An undecomino in the magnetic field B = 2

■ ■ · ■
■ ■ ■ ■
■ ■ ■ ■

These unit squares have the origin at the picture's lower left corner. Bound the lowest eigenvalue λ₁ of the continuum (−i∇ − A)², with curl A = B and hard walls.

Bounds, including that on |A|, are rounded outwards (lower ones down, upper ones up). Percentages come from the printed bounds.

The flux is 2×11/2π = 3.50 quanta. Take A = B(−0.6y + 0.9, 0.4x − 0.8).

hull corner | A/B | squared
(0, 0) | (0.9, −0.8) | 1.45
(4, 0) | (0.9, 0.8) | 1.45
(4, 3) | (−0.9, 0.8) | 1.45
(0, 3) | (−0.9, −0.8) | 1.45

So |A| ≤ 1.21B, and by the triangle inequality no √λₙ moves faster than 1.21 per unit of B. If the bound so carried for level n exceeds Ritz value n − 1, Lehmann–Goerisch restores tight lower bounds below n. Each step thus spends at least one level. At B = 0, where Lehmann–Goerisch starts the chain from Liu's bound on a higher level, 2.5270 ≤ λ₁ ≤ 2.5272. Each row carries one bound to the next field, checks it against the Ritz value below it, and encloses λ₁ there.

at the old B | new B | carried bound | Ritz | λ₁
λ₂₄ ≥ 36.04 | 0.16 | (√36.04 − 0.1936)² ≥ 33.75 | λ₂₃ ≤ 33.25 | 2.530 to 2.531
λ₂₂ ≥ 32.31 | 0.18 | (√32.31 − 0.0242)² ≥ 32.03 | λ₂₁ ≤ 31.49 | 2.531 to 2.532
λ₂₁ ≥ 31.28 | 0.24 | (√31.28 − 0.0726)² ≥ 30.47 | λ₂₀ ≤ 29.81 | 2.534 to 2.535
λ₂₀ ≥ 29.59 | 0.32 | (√29.59 − 0.0968)² ≥ 28.54 | λ₁₉ ≤ 28.33 | 2.539 to 2.540
λ₁₉ ≥ 28.13 | 0.36 | (√28.13 − 0.0484)² ≥ 27.61 | λ₁₈ ≤ 27.35 | 2.543 to 2.544
λ₁₈ ≥ 27.16 | 0.48 | (√27.16 − 0.1452)² ≥ 25.66 | λ₁₇ ≤ 25.21 | 2.555 to 2.556
λ₁₇ ≥ 25.08 | 0.54 | (√25.08 − 0.0726)² ≥ 24.35 | λ₁₆ ≤ 24.18 | 2.563 to 2.564
λ₁₆ ≥ 24.00 | 0.58 | (√24.00 − 0.0484)² ≥ 23.52 | λ₁₅ ≤ 23.28 | 2.568 to 2.570
λ₁₅ ≥ 23.13 | 0.62 | (√23.13 − 0.0484)² ≥ 22.66 | λ₁₄ ≤ 22.38 | 2.574 to 2.576
λ₁₄ ≥ 22.22 | 0.74 | (√22.22 − 0.1452)² ≥ 20.87 | λ₁₃ ≤ 20.57 | 2.595 to 2.596
λ₁₃ ≥ 20.53 | 0.84 | (√20.53 − 0.121)² ≥ 19.44 | λ₁₂ ≤ 19.38 | 2.614 to 2.615
λ₁₂ ≥ 19.20 | 1.02 | (√19.20 − 0.2178)² ≥ 17.33 | λ₁₁ ≤ 17.27 | 2.655 to 2.657
λ₁₁ ≥ 17.18 | 1.1 | (√17.18 − 0.0968)² ≥ 16.38 | λ₁₀ ≤ 16.23 | 2.676 to 2.677
λ₁₀ ≥ 16.18 | 1.22 | (√16.18 − 0.1452)² ≥ 15.03 | λ₉ ≤ 14.82 | 2.710 to 2.711
λ₉ ≥ 14.78 | 1.36 | (√14.78 − 0.1694)² ≥ 13.50 | λ₈ ≤ 13.34 | 2.754 to 2.755
λ₈ ≥ 13.31 | 1.5 | (√13.31 − 0.1694)² ≥ 12.10 | λ₇ ≤ 12.04 | 2.803 to 2.804
λ₇ ≥ 11.98 | 1.66 | (√11.98 − 0.1936)² ≥ 10.67 | λ₆ ≤ 10.55 | 2.864 to 2.865
λ₆ ≥ 10.49 | 1.68 | (√10.49 − 0.0242)² ≥ 10.33 | λ₅ ≤ 10.14 | 2.872 to 2.873
λ₅ ≥ 10.09 | 1.96 | (√10.09 − 0.3388)² ≥ 8.052 | λ₄ ≤ 7.887 | 2.993 to 2.994
λ₄ ≥ 7.876 | 2 | (√7.876 − 0.0484)² ≥ 7.606 | λ₃ ≤ 5.906 | 3.01180 to 3.01204

After 20 steps with 1091 quintic functions (5.6 s), 3.01180 ≤ λ₁ ≤ 3.01204, a width of 0.049% of the magnetic shift, which is about 3.01204 − 2.5270 = 0.48504. Also 4.245 ≤ λ₂ ≤ 4.246 and 5.904 ≤ λ₃ ≤ 5.906. The Landau bound λ₁ ≥ B reaches 66% of λ₁, and the diamagnetic bound, which is the field-free 2.5270, reaches 84%. Uncertified, the field-free state has the position covariance C ≈ [0.496, −0.095; −0.095, 0.243], so its shift B² det C/tr C ≈ 0.604 in the best linear gauge is 1.25 times the true one.